Quenched free energy of a disordered hard-core gas on a chain

No two neighbouring sites of an infinite chain may both be occupied. A step adds a site, with weight u if occupied or v if empty. Steps are independently of type A with (u, v) = (5, 1) or B with (u, v) = (1, 5), equally likely. Bound γ = lim ⟨ln Z⟩/N = −βf per step.

Bounds are rounded outwards (lower ones down, upper ones up), as are the least and greatest ratios below. Gaps come from the printed numbers.

The state is the last site, empty or occupied. From the old state (row) to the new (column), the transfer matrices are A = [1 5; 1 0] and B = [5 1; 5 0].

By Jensen, averaging Z itself bounds γ from above: (1/2)A + (1/2)B = [3 3; 3 0] has the characteristic polynomial λ² − 3λ − 9 and top eigenvalue (3 + 3√5)/2 ≈ 4.8541, so γ ≤ 1.5799. Multiplying each type's matrix by some c > 0 only adds ⟨ln c⟩ to γ, but can improve this annealed bound (Morita). Annealing shifts the types' frequencies to 0.351 and 0.649, and c = (7, 3) counters that. It gives [11 19; 11 0], with eigenvalue (11 + √957)/2 ≈ 20.9677, and subtracting (1/2) ln 7 + (1/2) ln 3 leaves γ ≤ 1.5208. Such weights on runs of 2, 3 and 4 steps give 1.5095, 1.50792 and 1.507528. From below, ln Z is convex in the entries' logarithms, so each entry may be replaced by its geometric mean: [2.23607 2.23607; 2.23607 0] has eigenvalue 3.6180, and γ ≥ 1.2859.

End the product of matrices with the column e = (2, 1), which doesn't change γ. A step M after the k steps W multiplies Z by a weighted mean of the ratios of WMe's components to We's, whatever came earlier. So the mean logarithms of the least and greatest ratio bound γ.
k = 0: Ae = (7, 2): 2 to 7/2; Be = (11, 10): 11/2 to 10. So (1/2) ln 2 + (1/2) ln(11/2) ≤ γ ≤ (1/2) ln(7/2) + (1/2) ln 10, or 1.198 ≤ γ ≤ 1.778.
k = 1: AAe = (17, 7): 17/7 to 7/2; ABe = (61, 11): 11/2 to 61/7; BAe = (37, 35): 37/11 to 7/2; BBe = (65, 55): 11/2 to 65/11. So (1/4) ln(17/7) + (1/2) ln(11/2) + (1/4) ln(37/11) ≤ γ ≤ (1/2) ln(7/2) + (1/4) ln(61/7) + (1/4) ln(65/11), or 1.377 ≤ γ ≤ 1.612.
k = 2: AAAe = (52, 17): 17/7 to 52/17; AABe = (116, 61): 116/17 to 61/7; ABAe = (212, 37): 37/11 to 212/61; ABBe = (340, 65): 340/61 to 65/11; BAAe = (92, 85): 17/7 to 92/37; BABe = (316, 305): 316/37 to 61/7; BBAe = (220, 185): 37/11 to 44/13; BBBe = (380, 325): 76/13 to 65/11. So 1.468 ≤ γ ≤ 1.548.
k = 3: AAAAe = (137, 52): 137/52 to 52/17; AAABe = (421, 116): 116/17 to 421/52; AABAe = (397, 212): 397/116 to 212/61; AABBe = (665, 340): 340/61 to 665/116; ABAAe = (517, 92): 517/212 to 92/37; ABABe = (1841, 316): 316/37 to 8.684; ABBAe = (1145, 220): 229/68 to 44/13; ABBBe = (2005, 380): 76/13 to 401/68; BAAAe = (277, 260): 277/92 to 52/17; BAABe = (641, 580): 116/17 to 641/92; BABAe = (1097, 1060): 3.471 to 212/61; BABBe = (1765, 1700): 340/61 to 5.586; BBAAe = (545, 460): 109/44 to 92/37; BBABe = (1885, 1580): 316/37 to 377/44; BBBAe = (1285, 1100): 257/76 to 44/13; BBBBe = (2225, 1900): 76/13 to 445/76. The unrounded ratios give 1.492 ≤ γ ≤ 1.522.

Gaps are relative to the plain annealed bound's excess over the last row's midpoint, 0.0725.
k | sequences | γ ≥ | γ ≤ | gap | time
3 | 16 | 1.492 | 1.522 | 41% | <0.01 s
4 | 32 | 1.502 | 1.513 | 15% | <0.01 s
5 | 64 | 1.5055 | 1.5093 | 5.2% | <0.01 s
6 | 128 | 1.5068 | 1.5082 | 1.9% | <0.01 s
7 | 256 | 1.50719 | 1.50767 | 0.66% | <0.01 s
8 | 512 | 1.50735 | 1.50753 | 0.25% | <0.01 s
10 | 2,048 | 1.507425 | 1.507448 | 0.032% | 0.01 s
12 | 8,192 | 1.5074348 | 1.5074376 | 0.0039% | 0.05 s
14 | 32,768 | 1.50743598 | 1.50743635 | 0.00051% | 0.1 s

The periodic chain AB = [30 1; 5 1] grows at 1.7034 per step, above γ. Long pure stretches, with eigenvalues (1 + √21)/2 and (5 + 3√5)/2, give 1.3968, below γ.